Raising a lower bound with batches of operators: 8 electrons in 6 orbitals of methanesulfenic acid with its S–O bond stretched to 2.65 Å

Methanesulfenic acid (CH₄OS, SMILES CSO), with its S–O bond stretched from 1.66 to 2.65 Å. Bond lengths in Å: C–S 1.82. We keep 8 electrons in 6 localized RHF/cc-pVDZ orbitals, and freeze the other 26. Filled in the mean field: 1 = sp(O), 2 = σ(C–S), 3 = σ(S–O), 4 = p(S). Empty: 5 = σ*(S–O), 6 = σ*(C–S).

Let a_p and b_p remove an up and a down electron from orbital p, and E_pq = a_p†a_q + b_p†b_q. Then H = Σ h_pq E_pq + ½ Σ (pq|rs) (E_pq E_rs − δ_qr E_ps) is defined by these rounded integrals, with h_pq = h_qp and (pq|rs) = (qp|rs) = (rs|pq). Any others are set to zero. That can drop small repulsion integrals. With that and the rounding, this H is only a model of the active space. Energies are in millihartree.
h11 = −3485, h22 = −2975, h33 = −2895, h44 = −2583, h55 = −2765, h66 = −2164, h12 = 1, h13 = −147, h14 = 4, h15 = 91, h16 = −6, h23 = −36, h24 = 4, h25 = −29, h26 = 212, h34 = 7, h35 = 160, h36 = −2, h45 = 4, h46 = −2, h56 = 56
(11|11) = 884, (11|22) = 179, (11|33) = 515, (11|44) = 190, (11|55) = 426, (11|66) = 176, (22|22) = 612, (22|33) = 262, (22|44) = 397, (22|55) = 318, (22|66) = 521, (33|33) = 467, (33|44) = 282, (33|55) = 418, (33|66) = 250, (44|44) = 478, (44|55) = 343, (44|66) = 368, (55|55) = 421, (55|66) = 303, (66|66) = 502
(13|13) = 64, (15|15) = 49, (23|23) = 8, (24|24) = 26, (25|25) = 13, (26|26) = 126, (34|34) = 10, (35|35) = 179, (36|36) = 7, (45|45) = 17, (46|46) = 19, (56|56) = 14
(11|13) = −7, (11|15) = 9, (11|16) = −2, (11|23) = 7, (11|24) = −2, (11|25) = 7, (11|26) = −16, (11|34) = −3, (11|35) = −244, (11|36) = 16, (11|45) = −2, (11|56) = −20, (22|12) = −2, (22|13) = 10, (22|15) = −15, (22|16) = 2, (22|23) = −5, (22|26) = 25, (22|35) = 95, (22|36) = −15, (22|56) = 4, (33|13) = 26, (33|15) = −20, (33|23) = 9, (33|25) = 9, (33|26) = −39, (33|35) = −107, (33|36) = 6, (33|56) = −14, (44|13) = 12, (44|15) = −17, (44|23) = 2, (44|26) = −77, (44|35) = 105, (44|36) = −5, (44|56) = 6, (55|13) = 16, (55|15) = −17, (55|23) = 5, (55|25) = 3, (55|26) = −54, (55|35) = −32, (55|36) = 4, (55|56) = −5, (66|13) = 10, (66|15) = −14, (66|23) = −5, (66|26) = 50, (66|35) = 85, (66|36) = −14, (66|56) = 6
(13|15) = −56, (13|16) = 4, (13|26) = −2, (15|16) = −3, (15|26) = 4, (15|35) = −4, (23|25) = 10, (23|26) = −7, (23|36) = −6, (23|56) = −9, (24|46) = −19, (25|36) = −8, (25|56) = −12, (26|35) = −28, (26|36) = −4, (34|45) = 13, (35|36) = −12, (35|56) = 10, (36|56) = 8

E₀ is the lowest energy of this finite-basis H for 8 electrons with total spin 0. ⟨H⟩ is linear in the moments γ_pq = ⟨E_pq⟩ and Γ(pq|rs) = ⟨E_pq E_rs⟩ − δ_qr γ_ps, the spin-free one- and two-electron reduced density matrices (RDMs). As H is real, we can take the state to be real, with γ_pq = γ_qp and Γ(pq|rs) = Γ(rs|pq) = Γ(qp|sr). Minimizing ⟨H⟩ over all values of the moments that meet a chosen set of necessary conditions is a semidefinite program, and gives a lower bound (the variational 2-RDM method, or bootstrap).

Our operators are the excitations E_pq, the triplet excitations M_pq = √6 b_p†a_q, the singlet pairs S_pq = b_q a_p + b_p a_q, the triplet pairs T_pq = √6 a_q a_p, the hole pairs S† and T†, and c_p = √2 a_p and c†. The square roots only clear fractions. Averaging a state over all directions of its spin leaves γ and Γ unchanged, so we always do so, for trial states too. Then γ and Γ determine the averages of our operators' products, through ⟨a_p†a_q⟩ = γ_pq/2, ⟨a_p†b_r†b_s a_q⟩ = [2Γ(pq|rs) + Γ(ps|rq)]/6 and ⟨a_p†a_r†a_s a_q⟩ = [Γ(pq|rs) − Γ(ps|rq)]/6, and the same with a and b exchanged.

The N-representability conditions that we impose are:
- Sum rules, two for the number of electrons and one for the total spin: Σ γ_pp = 8, Σ_r Γ(pq|rr) = 7γ_pq and Σ_r Γ(pr|rq) = −2γ_pq.
- The square O†O has ⟨O†O⟩ ≥ 0 for every real combination O of the operators in a chosen basis, so that their moment matrix ⟨A†B⟩ is positive semidefinite. It has a block for each type of operator, and the constant 1 counts as type E. Complete blocks give the P (S, T), Q (S†, T†) and G (E, M) conditions.

For a cubic operator O, the three-body terms cancel in the anticommutator {O†, O} = O†O + OO†, which we take as its square. So ⟨{O†, O}⟩ ≥ 0 is one more condition on the same moments (Erdahl). Cubic operators in the basis get blocks of their own, with entries ⟨{A†, B}⟩. The blocks Ec and Ma hold the products E_pq c_r (spin 1/2) and M_pq a_r (spin 3/2), and if complete they give the T2 condition. Sc and Ta hold S_pq c_r (spin 1/2) and T_pq a_r (spin 3/2), and give T1. Not all are independent, as S_pq c_r + S_qr c_p + S_rp c_q = 0.

This H is small enough to diagonalize, so we do that first. To make a trial state, we take the main kets of the exact lowest state, and optimize and round their amplitudes. This trial state, which we don't normalize, gives an upper bound. In its kets, pq creates the singlet pair a_p†b_q† + a_q†b_p†, and pp creates a_p†b_p†.
ψ = 1000|11 22 33 44⟩ − 479|11 22 44 55⟩ + 98|11 22 35 44⟩ − 92|11 33 44 66⟩ − 54|13 22 44 55⟩ + 45|11 44 55 66⟩ + 35|11 22 44 56⟩ − 27|15 22 33 44⟩ − 23|22 33 44 55⟩ − 22|11 23 44 56⟩ − 21|11 22 33 55⟩ − 17|11 22 33 66⟩ + 13|11 26 33 44⟩ − 11|11 26 44 55⟩ − 10|11 35 44 66⟩ + 9|11 22 55 66⟩ − 8|11 25 33 44⟩ − 7|11 23 44 55⟩ + 6|16 22 33 44⟩ + 5|11 22 33 46⟩ − 5|11 22 36 44⟩ + 5|13 44 55 66⟩ − 4|11 22 44 66⟩ − 4|11 23 44 66⟩ − 4|11 33 44 55⟩ − 4|11 36 44 55⟩ + 4|13 22 44 56⟩ + 3|11 25 44 66⟩ + 3|15 33 44 66⟩ − 2|11 22 35 66⟩ − 2|11 22 46 55⟩ + 2|12 33 44 56⟩ − 2|13 26 44 55⟩ − 2|15 26 33 44⟩ + 2|33 44 55 66⟩ + |11 22 34 55⟩ + |22 33 44 56⟩
Its energy is U ≈ −14453.526, and its correlation energy, counted from its first ket, is 103. The orbitals hold 1.99, 1.98, 1.61, 2.00, 0.40 and 0.02 electrons. By the gap we mean U minus the lower bound, and by a gain or loss a rise or fall of the lower bound. We also use E₀ to judge our progress and decide when to stop.

We start with every linear and quadratic operator in the basis. The bound is then −14455.291.

For a large molecule, one solve for each operator is too slow, so here we add batches of up to 7. A candidate is an operator or small group that would give its block a negative eigenvalue at the minimizer, and its square is that of the lowest eigenvector. In each round we shortlist up to 80 candidates, by cheap estimates that use ψ. Choices are made before rounding, and ties or very near ties are broken arbitrarily. Gains, losses and computed bounds follow from the rounded gaps, so a very small gain or loss shows as zero. Moments, matrix entries, weights and other diagnostics are each rounded from unrounded values, so they can disagree in the last digits, or show as zero when small. Numbers are computed in floating point unless they are called proved. Proved bounds are rounded outwards, and the windows between them come from the printed numbers, as do percentages. By the minimizer we mean the optimal moments, taken near their analytic centre if they aren't unique.

If a square averages to −v at the minimizer, forcing it up to zero should raise the bound by about kv²/2, where k is its stiffness. A new operator often gains more than that, since it allows other squares too. One extra solve gives the stiffness of every square: 1/k = gᵀ(∇²Φ)⁻¹g, where g is the gradient of that average with respect to the independent moments, and Φ = −μ Σ log det is the interior-point solver's barrier, summed over the blocks and scalar inequalities, at the central path's point with μ = gap/200.

Candidates can overlap, if they push the minimizer the same way. With C_ij = g_iᵀ(∇²Φ)⁻¹g_j, the overlap of two is C_ij/√(C_ii C_jj), and a batch's joint estimate is the maximum of w·v − wᵀCw/2 over weights w ≥ 0. We fill batches in several ways: by violation per operator, by estimate per operator, by whatever adds most to the joint estimate per operator, and by estimate within each of the two most promising blocks, if that gives a full batch that is new. To offset the factors √6, we divide the violations in blocks Ma and Ta by 1.5 before comparing them. We then solve again for each batch and keep the best. The gains of single candidates and pairs are shown only for comparison, and the pairs are mostly those with the lowest and highest overlaps.

The dual solution is a certificate: it writes ⟨H⟩ as the bound plus nonnegative terms, such as weighted squares. A term's slack is its value in ψ, so the slacks add up to the gap and show where the bound, or ψ, falls short. In a tight certificate, an operator's square can therefore have a large weight only if the operator nearly annihilates ψ. A certificate's split into squares isn't unique, so squares that we quote in different places can come from different splits.

Round 1. The gap is 1.765.
Terms with most slack, taking at most one from each block: the square of E56 − 0.83 E66 − 0.81 E22 + 0.64 E23 + … with weight 21 has 0.44; the square of M26 − 0.53 M66 − 0.26 M22 − 0.14 M11 + … with weight 103 has 0.21.
The candidates in any of the batches:
add | lowest eigenvector of the enlarged matrix | eigenvalue −v | eigenvector's square in ψ | k | kv²/2 | gain
E32c6, E52c2, E56c2, E56c6 | 0.9 E32c6 − 0.4 E56c2 − 0.1 E56c6 + 0.06 E52c2 | −0.0084 | 0.0075 | 7400 | 0.26 | 0.236
E32c6, E52c2, E56c6 | E32c6 − 0.1 E56c6 + 0.06 E52c2 | −0.0059 | 0.0083 | 7300 | 0.13 | 0.126
M22a5, M23a6, M32a6 | 0.9 M22a5 − 0.4 M32a6 − 0.08 M23a6 | −0.0054 | 0.0057 | 7900 | 0.12 | 0.112
M35a6, M53a6, M62a5, M62a6 | M62a6 + 0.3 M53a6 − 0.09 M35a6 + 0.07 M62a5 | −0.010 | 0.0027 | 13000 | 0.65 | 0.408
M53a6, M62a5, M62a6 | M62a6 + 0.08 M53a6 + 0.07 M62a5 | −0.0077 | 0.0033 | 15000 | 0.44 | 0.299
Some pairs of them:
one | other | overlap | gain from both
E32c6, E52c2, E56c2, E56c6 | M35a6, M53a6, M62a5, M62a6 | 0.44 | 0.484
E32c6, E52c2, E56c6 | M35a6, M53a6, M62a5, M62a6 | 0.39 | 0.435
M22a5, M23a6, M32a6 | M53a6, M62a5, M62a6 | −0.06 | 0.473
The batches:
filled by | candidates | sum of estimates | joint estimate | gain
most violated | E32c6, E52c2, E56c2, E56c6; M53a6, M62a5, M62a6 | 0.70 | 0.53 | 0.416
highest estimates | M35a6, M53a6, M62a5, M62a6; E32c6, E52c2, E56c6 | 0.78 | 0.59 | 0.435
best joint estimate | M35a6, M53a6, M62a5, M62a6; M22a5, M23a6, M32a6 | 0.77 | 0.72 | 0.568
We keep M22a5, M23a6, M32a6, M35a6, M53a6, M62a5 and M62a6.

Round 2. The gap is 1.197.
Slack in each block or other part of the certificate, leaving out any that rounds to zero: E 0.39, M 0.09, S 0.09, S† 0.25, T† 0.14, Ma 0.24.
Terms with most slack: the square of E22 + 0.95 E66 − 0.92 E11 + 1.36 + … with weight 55 has 0.17; the square of M62a6 − 0.91 M22a5 + 0.29 M32a6 + 0.2 M53a6 + … with weight 24 has 0.14.
The candidates in any of the batches:
add | eigenvector | −v | in ψ | k | kv²/2 | gain
M15a6 | 0.9 M62a6 + 0.3 M53a6 − 0.1 M35a6 + 0.017 M15a6 + … | −0.00093 | 0.0011 | 77000 | 0.033 | 0.045
M25a6 | 0.8 M22a5 − 0.6 M62a6 − 0.2 M32a6 − 0.021 M25a6 + … | −0.0020 | 0.0021 | 50000 | 0.10 | 0.087
M31a5, M33a5, M53a5 | 0.7 M33a5 + 0.6 M53a5 − 0.3 M22a5 + 0.3 M32a6 + … | −0.0060 | 0.0028 | 3200 | 0.058 | 0.080
M32a5 | 0.8 M32a6 − 0.6 M22a5 + 0.05 M23a6 + 0.05 M32a5 + … | −0.0012 | 0.0017 | 11000 | 0.008 | 0.017
M52a5 | 0.7 M32a6 − 0.6 M22a5 + 0.2 M52a5 − 0.2 M62a6 + … | −0.0015 | 0.0017 | 4500 | 0.005 | 0.017
M52a6 | 0.7 M52a6 + 0.6 M22a5 − 0.3 M32a6 + 0.2 M62a6 + … | −0.0042 | 0.0022 | 1100 | 0.010 | 0.014
M62a3 | M22a5 − 0.3 M32a6 − 0.07 M62a6 + 0.023 M62a3 + … | −0.0023 | 0.0023 | 57000 | 0.15 | 0.105
M62a4 | M62a6 + 0.2 M53a6 − 0.07 M35a6 − 0.012 M62a4 + … | −0.00083 | 0.0019 | 40000 | 0.014 | 0.028
M63a6, M65a6 | 0.7 M63a6 − 0.5 M65a6 + 0.4 M22a5 − 0.3 M32a6 + … | −0.0025 | 0.0032 | 3800 | 0.012 | 0.044
Some pairs of them:
one | other | overlap | gain from both
M15a6 | M52a5 | −0.18 | 0.068
M25a6 | M62a3 | 0.26 | 0.217
M32a5 | M52a5 | 0.56 | 0.022
M62a3 | M63a6, M65a6 | −0.30 | 0.299
The batches:
filled by | candidates | sum of estimates | joint estimate | gain
most violated | M52a6; M62a3; M31a5, M33a5, M53a5; M25a6; M52a5 | 0.323 | 0.26 | 0.400
highest estimates | M62a3; M25a6; M15a6; M31a5, M33a5, M53a5; M62a4 | 0.355 | 0.28 | 0.386
best joint estimate | M62a3; M25a6; M63a6, M65a6; M15a6; M32a5; M62a4 | 0.317 | 0.37 | 0.400
We keep M25a6, M31a5, M33a5, M52a5, M52a6, M53a5 and M62a3. To see why M22a5 and M62a3 go together, note that M22a5|11 23 44 56⟩ = M62a3|11 22 33 44⟩. These kets have amplitudes −22 and 1000 in ψ, so they cancel in M22a5 + 0.022 M62a3. Its square averages to 0.0042 in ψ, against 0.0064 for M22a5 alone.

Round 3. The gap is 0.797.
Terms with most slack: the square of E11 − 0.92 E35 − 0.86 E22 − 1.79 + … with weight 44 has 0.12; the square of S66 + 0.25 S26 + 0.13 S56 + 0.09 S22 + … with weight 81 has 0.08.
The candidates in any of the batches:
add | eigenvector | −v | in ψ | k | kv²/2 | gain
M22a3 | 0.8 M22a3 + 0.4 M22a5 + 0.3 M53a5 + 0.2 M62a6 + … | −0.0020 | 0.00042 | 21000 | 0.042 | 0.057
M22a6 | 0.6 M22a6 − 0.4 M62a6 + 0.4 M32a6 + 0.3 M52a6 + … | −0.0015 | 0.0012 | 13000 | 0.015 | 0.032
M32a5 | 0.9 M32a6 + 0.3 M52a6 − 0.2 M33a5 + 0.1 M32a5 + … | −0.0031 | 0.0013 | 8600 | 0.041 | 0.075
M42a4 | 0.7 M62a6 − 0.5 M32a6 − 0.4 M42a4 + 0.2 M22a5 + … | −0.0021 | 0.0011 | 8600 | 0.019 | 0.041
M43a4 | 0.7 M43a4 + 0.7 M53a5 − 0.3 M62a6 + 0.2 M22a5 + … | −0.0027 | 0.00055 | 27000 | 0.10 | 0.141
M44a5 | 0.8 M44a5 − 0.5 M53a5 + 0.2 M62a6 + 0.2 M22a5 + … | −0.0024 | 0.00033 | 14000 | 0.040 | 0.065
M52a3 | 0.8 M32a6 + 0.3 M22a5 − 0.3 M33a5 + 0.05 M52a3 + … | −0.0021 | 0.0010 | 17000 | 0.037 | 0.057
M52a4 | 0.9 M52a6 − 0.2 M53a5 − 0.2 M33a5 − 0.008 M52a4 + … | −0.00021 | 0.0017 | 40000 | 0.001 | 0.004
M61a2 | 0.7 M62a6 + 0.5 M22a5 − 0.4 M53a5 + 0.007 M61a2 + … | −0.00027 | 0.00078 | 280000 | 0.010 | 0.014
M62a4 | M62a6 + 0.2 M53a6 − 0.1 M53a5 − 0.01 M62a4 + … | −0.00054 | 0.0010 | 65000 | 0.009 | 0.017
M63a6 | 0.9 M63a6 + 0.3 M62a6 + 0.2 M53a6 − 0.1 M33a5 + … | −0.0051 | 0.0014 | 5900 | 0.077 | 0.106
M65a6 | 0.9 M65a6 − 0.3 M33a5 + 0.3 M62a6 − 0.2 M32a6 + … | −0.0024 | 0.00062 | 15000 | 0.043 | 0.062
Some pairs of them:
one | other | overlap | gain from both
M32a5 | M52a3 | 0.76 | 0.093
M32a5 | M52a4 | −0.31 | 0.086
M43a4 | M61a2 | −0.09 | 0.154
M43a4 | M63a6 | 0.66 | 0.158
The batches:
filled by | candidates | sum of estimates | joint estimate | gain
most violated | M63a6; M32a5; M43a4; M44a5; M65a6; M42a4; M52a3 | 0.357 | 0.13 | 0.237
highest estimates | M43a4; M63a6; M65a6; M32a5; M22a3; M44a5; M52a3 | 0.380 | 0.13 | 0.229
best joint estimate | M43a4; M62a4; M52a3; M22a6; M52a4; M61a2; M63a6 | 0.249 | 0.18 | 0.269
We keep M22a6, M43a4, M52a3, M52a4, M61a2, M62a4 and M63a6.

Round 4. The gap is 0.528.
Slack by part: E 0.18, M 0.06, S 0.04, S† 0.10, T† 0.02, Ma 0.13.
The candidates in any of the batches:
add | eigenvector | −v | in ψ | k | kv²/2 | gain
M22a3 | 0.8 M22a3 + 0.5 M63a6 + 0.1 M53a5 − 0.1 M52a5 + … | −0.00045 | 0.00063 | 70000 | 0.007 | 0.013
M32a4 | 0.9 M32a6 − 0.5 M52a6 − 0.06 M22a6 − 0.03 M32a4 + … | −0.00082 | 0.0014 | 16000 | 0.005 | 0.010
M32a5 | 0.5 M52a5 − 0.5 M22a6 + 0.4 M62a6 − 0.3 M32a5 + … | −0.0013 | 0.0012 | 4200 | 0.004 | 0.017
M41a6 | 0.7 M63a6 − 0.5 M33a5 − 0.4 M53a5 + 0.2 M41a6 + … | −0.00081 | 0.0011 | 19000 | 0.006 | 0.012
M43a6 | 0.7 M63a6 − 0.4 M33a5 − 0.4 M53a5 − 0.04 M43a6 + … | −0.0013 | 0.0018 | 6700 | 0.006 | 0.014
M51a2 | 0.7 M52a6 + 0.5 M32a6 − 0.4 M52a5 + 0.019 M51a2 + … | −0.00094 | 0.0012 | 19000 | 0.008 | 0.019
M51a3 | 0.7 M63a6 − 0.4 M33a5 + 0.3 M22a5 + 0.08 M51a3 + … | −0.00033 | 0.00075 | 160000 | 0.009 | 0.012
M51a5 | 0.6 M63a6 − 0.5 M33a5 − 0.4 M53a5 + 0.1 M51a5 + … | −0.00029 | 0.00044 | 200000 | 0.008 | 0.012
M55a6 | 0.7 M55a6 − 0.4 M53a6 − 0.3 M62a6 + 0.3 M22a5 + … | −0.0017 | 0.0019 | 1800 | 0.003 | 0.013
M61a6 | 0.7 M63a6 − 0.4 M33a5 − 0.4 M53a5 − 0.2 M61a6 + … | −0.00066 | 0.00068 | 100000 | 0.022 | 0.027
M63a4 | 0.7 M63a6 − 0.5 M33a5 − 0.4 M53a5 − 0.014 M63a4 + … | −0.00082 | 0.0010 | 23000 | 0.008 | 0.017
M63a5 | 0.8 M63a6 − 0.4 M33a5 − 0.3 M53a5 + 0.2 M63a5 + … | −0.00066 | 0.00073 | 27000 | 0.006 | 0.015
M65a6 | 0.7 M65a6 + 0.4 M22a5 − 0.4 M63a6 − 0.2 M22a6 + … | −0.00074 | 0.00073 | 33000 | 0.009 | 0.019
Some pairs of them:
one | other | overlap | gain from both
M32a4 | M65a6 | −0.12 | 0.030
M32a5 | M55a6 | 0.91 | 0.027
M41a6 | M43a6 | 0.93 | 0.014
M51a2 | M51a5 | 0.12 | 0.030
The batches:
filled by | candidates | sum of estimates | joint estimate | gain
most violated | M55a6; M32a5; M43a6; M51a2; M63a4; M32a4; M41a6 | 0.040 | 0.022 | 0.078
highest estimates | M61a6; M65a6; M51a3; M51a5; M51a2; M63a4; M22a3 | 0.071 | 0.040 | 0.103
best joint estimate | M61a6; M63a4; M65a6; M32a4; M51a2; M63a5; M32a5 | 0.062 | 0.049 | 0.127
We keep M32a4, M32a5, M51a2, M61a6, M63a4, M63a5 and M65a6.

Round 5. The gap is 0.401.
Terms with most slack: the square of E11 − 0.85 E35 − 0.73 E13 − 2.71 + … with weight 53 has 0.08; the square of M52a6 + 0.68 M32a6 + 0.32 M22a5 − 0.3 M63a6 + … with weight 31 has 0.05.
The candidates in any of the batches:
add | eigenvector | −v | in ψ | k | kv²/2 | gain
M11a2, M32a3 | 0.6 M32a3 − 0.5 M11a2 − 0.4 M52a5 − 0.3 M32a6 + … | −0.0011 | 0.00094 | 6200 | 0.004 | 0.018
M13a6 | 0.6 M33a5 − 0.5 M65a6 − 0.3 M62a6 − 0.011 M13a6 + … | −0.00015 | 0.00026 | 200000 | 0.002 | 0.006
M21a6 | 0.7 M21a6 + 0.4 M65a6 + 0.3 M53a5 − 0.3 M63a6 + … | −0.00032 | 0.00081 | 23000 | 0.001 | 0.004
M22a3 | 0.8 M22a3 + 0.5 M63a6 − 0.2 M52a5 + 0.2 M53a5 + … | −0.00028 | 0.00049 | 65000 | 0.003 | 0.008
M23a5 | 0.7 M23a5 + 0.4 M33a5 − 0.4 M43a4 − 0.3 M22a5 + … | −0.00068 | 0.00019 | 7000 | 0.002 | 0.008
M41a6 | 0.7 M63a6 − 0.4 M43a4 − 0.4 M65a6 + 0.1 M41a6 + … | −0.00048 | 0.00052 | 31000 | 0.004 | 0.007
M42a4 | 0.6 M52a5 + 0.5 M42a4 + 0.4 M32a6 − 0.2 M63a6 + … | −0.00070 | 0.00055 | 20000 | 0.005 | 0.017
M42a6 | 0.6 M22a6 + 0.5 M42a6 − 0.3 M62a6 + 0.3 M43a4 + … | −0.00089 | 0.00085 | 2500 | 0.001 | 0.001
M43a5 | 0.7 M63a6 − 0.4 M53a5 − 0.3 M43a4 − 0.2 M43a5 + … | −0.00053 | 0.00066 | 4300 | 0.001 | 0.001
M43a6 | 0.7 M63a6 − 0.5 M43a4 − 0.3 M65a6 − 0.022 M43a6 + … | −0.00053 | 0.00064 | 21000 | 0.003 | 0.007
M45a6 | 0.7 M65a6 + 0.3 M43a4 − 0.3 M63a6 − 0.006 M45a6 + … | −0.00014 | 0.00044 | 160000 | 0.002 | 0.004
M51a3 | 0.7 M63a6 + 0.4 M22a5 − 0.3 M52a5 + 0.07 M51a3 + … | −0.00019 | 0.00038 | 140000 | 0.003 | 0.005
M55a6 | 0.6 M65a6 + 0.5 M55a6 + 0.5 M22a5 − 0.2 M33a5 + … | −0.00044 | 0.00073 | 24000 | 0.002 | 0.011
M64a5 | 0.8 M65a6 − 0.4 M63a6 + 0.3 M43a4 + 0.016 M64a5 + … | −0.00026 | 0.00056 | 68000 | 0.002 | 0.005
Some pairs of them:
one | other | overlap | gain from both
M11a2, M32a3 | M42a4 | 0.85 | 0.018
M11a2, M32a3 | M43a5 | 0.07 | 0.020
M13a6 | M23a5 | −0.31 | 0.016
M41a6 | M43a6 | 0.89 | 0.007
The batches:
filled by | candidates | sum of estimates | joint estimate | gain
most violated | M42a6; M42a4; M23a5; M11a2, M32a3; M43a6; M43a5 | 0.016 | 0.010 | 0.031
highest estimates | M42a4; M41a6; M43a6; M22a3; M51a3; M64a5; M55a6 | 0.022 | 0.011 | 0.047
best joint estimate | M42a4; M41a6; M22a3; M23a5; M13a6; M21a6; M45a6 | 0.019 | 0.016 | 0.054
We keep M13a6, M21a6, M22a3, M23a5, M41a6, M42a4 and M45a6.

Round 6. The gap is 0.347.
Slack by part: E 0.093, M 0.023, S 0.029, S† 0.077, T† 0.009, Ma 0.116.
The candidates in any of the batches:
add | eigenvector | −v | in ψ | k | kv²/2 | gain
M12a5 | 0.7 M52a5 + 0.5 M42a4 + 0.3 M62a6 + 0.06 M12a5 + … | −0.00014 | 0.00035 | 160000 | 0.002 | 0.004
M13a5 | 0.6 M21a6 + 0.5 M13a5 − 0.5 M22a5 + 0.2 M33a5 + … | −0.00079 | 0.00029 | 24000 | 0.007 | 0.009
M15a6 | 0.4 M52a6 + 0.4 M22a6 − 0.4 M63a6 − 0.008 M15a6 + … | −0.00013 | 0.00043 | 350000 | 0.003 | 0.006
M21a2 | 0.8 M22a3 + 0.4 M63a6 + 0.2 M21a2 − 0.2 M33a5 + … | −0.00027 | 0.00042 | 140000 | 0.005 | 0.010
M21a3 | M23a5 − 0.1 M65a6 − 0.1 M22a3 − 0.08 M21a3 + … | −0.00022 | 0.00038 | 4600 | <0.001 | 0.001
M31a3 | 0.9 M22a3 + 0.3 M21a6 + 0.2 M63a6 − 0.2 M31a3 + … | −0.00018 | 0.00039 | 170000 | 0.003 | 0.006
M33a6 | 0.6 M33a6 + 0.6 M22a6 − 0.3 M62a6 − 0.2 M63a6 + … | −0.00046 | 0.00036 | 50000 | 0.005 | 0.008
M42a6 | 0.5 M43a4 + 0.5 M42a6 − 0.4 M63a6 + 0.3 M22a6 + … | −0.00079 | 0.00079 | 1800 | 0.001 | 0.000
M43a5 | 0.6 M63a6 − 0.4 M53a5 + 0.4 M22a5 − 0.2 M43a5 + … | −0.00034 | 0.00053 | 3700 | <0.001 | 0.000
M44a5 | 0.7 M44a5 + 0.6 M43a4 − 0.3 M22a5 − 0.2 M63a6 + … | −0.00012 | 0.000089 | 97000 | 0.001 | 0.002
M51a3 | 0.6 M21a6 + 0.5 M63a6 + 0.4 M22a5 + 0.1 M51a3 + … | −0.00043 | 0.00074 | 45000 | 0.004 | 0.009
Some pairs of them:
one | other | overlap | gain from both
M12a5 | M31a3 | 0.20 | 0.009
M13a5 | M31a3 | 0.50 | 0.013
M15a6 | M33a6 | −0.11 | 0.018
M21a2 | M31a3 | 0.58 | 0.015
The batches:
filled by | candidates | sum of estimates | joint estimate | gain
most violated | M13a5; M42a6; M33a6; M51a3; M43a5; M21a2; M21a3 | 0.022 | 0.015 | 0.035
highest estimates | M13a5; M21a2; M33a6; M51a3; M31a3; M15a6; M12a5 | 0.029 | 0.017 | 0.053
best joint estimate | M13a5; M33a6; M15a6; M21a2; M51a3; M44a5; M42a6 | 0.026 | 0.018 | 0.044
We keep M12a5, M13a5, M15a6, M21a2, M31a3, M33a6 and M51a3.

Round 7. The gap is 0.294.
Terms with most slack: the square of E11 − 0.92 E35 − 0.86 E13 − 2.78 + … with weight 42 has 0.06; the square of M52a6 + 0.64 M32a6 + 0.39 M43a4 − 0.36 M22a5 + … with weight 30 has 0.05; the square of S35† − 0.61 S11† − 0.58 S22† − 0.42 S26† + … with weight 44 has 0.030.
The candidates in any of the batches:
add | eigenvector | −v | in ψ | k | kv²/2 | gain
M11a6 | 0.5 M11a6 + 0.5 M22a6 − 0.3 M52a6 − 0.3 M62a6 + … | −0.00013 | 0.00031 | 220000 | 0.002 | 0.005
M22a4 | 0.6 M22a3 + 0.4 M43a4 + 0.4 M22a6 − 0.3 M22a4 + … | −0.00061 | 0.00067 | 2900 | 0.001 | 0.001
M31a6 | 0.5 M22a6 − 0.4 M52a6 + 0.4 M33a6 − 0.1 M31a6 + … | −0.000086 | 0.00049 | 280000 | 0.001 | 0.003
M34a6 | 0.5 M63a6 − 0.4 M43a4 − 0.4 M22a6 + 0.2 M34a6 + … | −0.00048 | 0.0010 | 2700 | <0.001 | 0.001
M41a4 | 0.5 M21a6 + 0.4 M13a5 + 0.4 M21a2 + 0.2 M41a4 + … | −0.00016 | 0.00030 | 290000 | 0.004 | 0.006
M42a5 | 0.9 M52a6 − 0.3 M52a5 − 0.2 M22a6 − 0.1 M42a5 + … | −0.00066 | 0.0018 | 1900 | <0.001 | 0.001
M42a6 | 0.6 M42a6 − 0.5 M52a6 − 0.3 M62a6 + 0.3 M43a4 + … | −0.0014 | 0.0012 | 1100 | 0.001 | 0.001
M43a5 | 0.5 M63a6 + 0.4 M22a5 − 0.4 M53a5 − 0.4 M43a5 + … | −0.0013 | 0.0010 | 1000 | 0.001 | 0.001
M44a6 | 0.6 M33a6 + 0.5 M22a6 + 0.3 M44a6 − 0.3 M22a5 + … | −0.00017 | 0.00025 | 190000 | 0.003 | 0.006
M51a5 | 0.5 M21a6 − 0.4 M61a6 + 0.4 M63a6 − 0.3 M51a5 + … | −0.00020 | 0.00039 | 180000 | 0.004 | 0.006
M54a6 | 0.9 M65a6 − 0.3 M63a6 + 0.2 M43a4 − 0.1 M54a6 + … | −0.00047 | 0.00068 | 2500 | <0.001 | 0.001
M55a6 | 0.6 M33a6 − 0.6 M55a6 + 0.3 M22a6 − 0.2 M65a6 + … | −0.00058 | 0.00053 | 34000 | 0.006 | 0.013
M64a5 | 0.8 M65a6 − 0.4 M63a6 + 0.2 M43a4 + 0.011 M64a5 + … | −0.00011 | 0.00021 | 160000 | 0.001 | 0.003
Some pairs of them:
one | other | overlap | gain from both
M11a6 | M64a5 | −0.04 | 0.008
M31a6 | M41a4 | −0.04 | 0.009
M41a4 | M51a5 | 0.98 | 0.006
M42a5 | M54a6 | 0.96 | 0.001
The batches:
filled by | candidates | sum of estimates | joint estimate | gain
most violated | M42a6; M43a5; M42a5; M22a4; M55a6; M34a6; M54a6 | 0.009 | 0.007 | 0.016
highest estimates | M55a6; M41a4; M51a5; M44a6; M11a6; M42a6; M31a6 | 0.021 | 0.012 | 0.028
best joint estimate | M55a6; M41a4; M42a6; M31a6; M64a5; M11a6; M42a5 | 0.015 | 0.012 | 0.031
We keep M11a6, M31a6, M41a4, M42a5, M42a6, M55a6 and M64a5.

With 49 operators added, the bound is −14453.789 and the gap is 0.263. We stop here, because none of the batches that we try next would close even a twentieth of the gap.

To judge what completing one block would gain, we can add up kv²/2 over the negative eigenvectors that it would have at the last minimizer:
block | lowest eigenvalue | Σ kv²/2 | gain
Ec | −0.0030 | 0.18 | 0.216
Ma | −0.0016 | 0.013 | 0.045
Sc | −0.0032 | 0.057 | 0.138
Ta | 0.0005 | 0 | 0.000
Completing every cubic block would leave a gap of 0.046.

The sum-of-squares certificate for the conditions that we chose, rounded to rational numbers and verified in exact arithmetic, proves E₀ ≥ −14453.789. These are some of its main squares:
weight | operator | slack
80 | S33† + 0.44 S55† − 0.38 S35† + 0.17 S23† + … | 0.004
63 | M22a5 + 0.26 M22a6 + 0.25 M11a6 − 0.24 M22a3 + … | 0.011
41 | M22a3 − 0.86 M65a6 − 0.48 M43a4 − 0.3 M62a6 + … | 0.014
36 | M33a5 − 0.67 M43a4 − 0.63 M63a6 − 0.31 M21a2 + … | 0.007
32 | M22a6 − 0.79 M62a6 + 0.55 M33a6 + 0.45 M43a4 + … | 0.014
27 | M52a6 + 0.48 M32a6 − 0.34 M52a5 − 0.3 M33a6 + … | 0.046
Note that S33†|11 22 44 55⟩ = S55†|11 22 33 44⟩. These kets have amplitudes −479 and 1000 in ψ, so they cancel in S33† + 0.48 S55†. Its square averages to 0.0081 in ψ, against 0.74 for S33† alone.
Since M52a6 takes an electron from the nearly empty σ*(C–S), and its adjoint puts an electron into the nearly full σ(C–S), both nearly annihilate ψ, and its square averages to only 0.0023 there.

With the trial state, we have proved −14453.789 ≤ E₀ ≤ −14453.525, a window of 0.264, or 0.26% of ψ's correlation energy. Our earlier diagonalization gave E₀ ≈ −14453.567, so the lower bound is off by 0.222 and the upper by 0.042.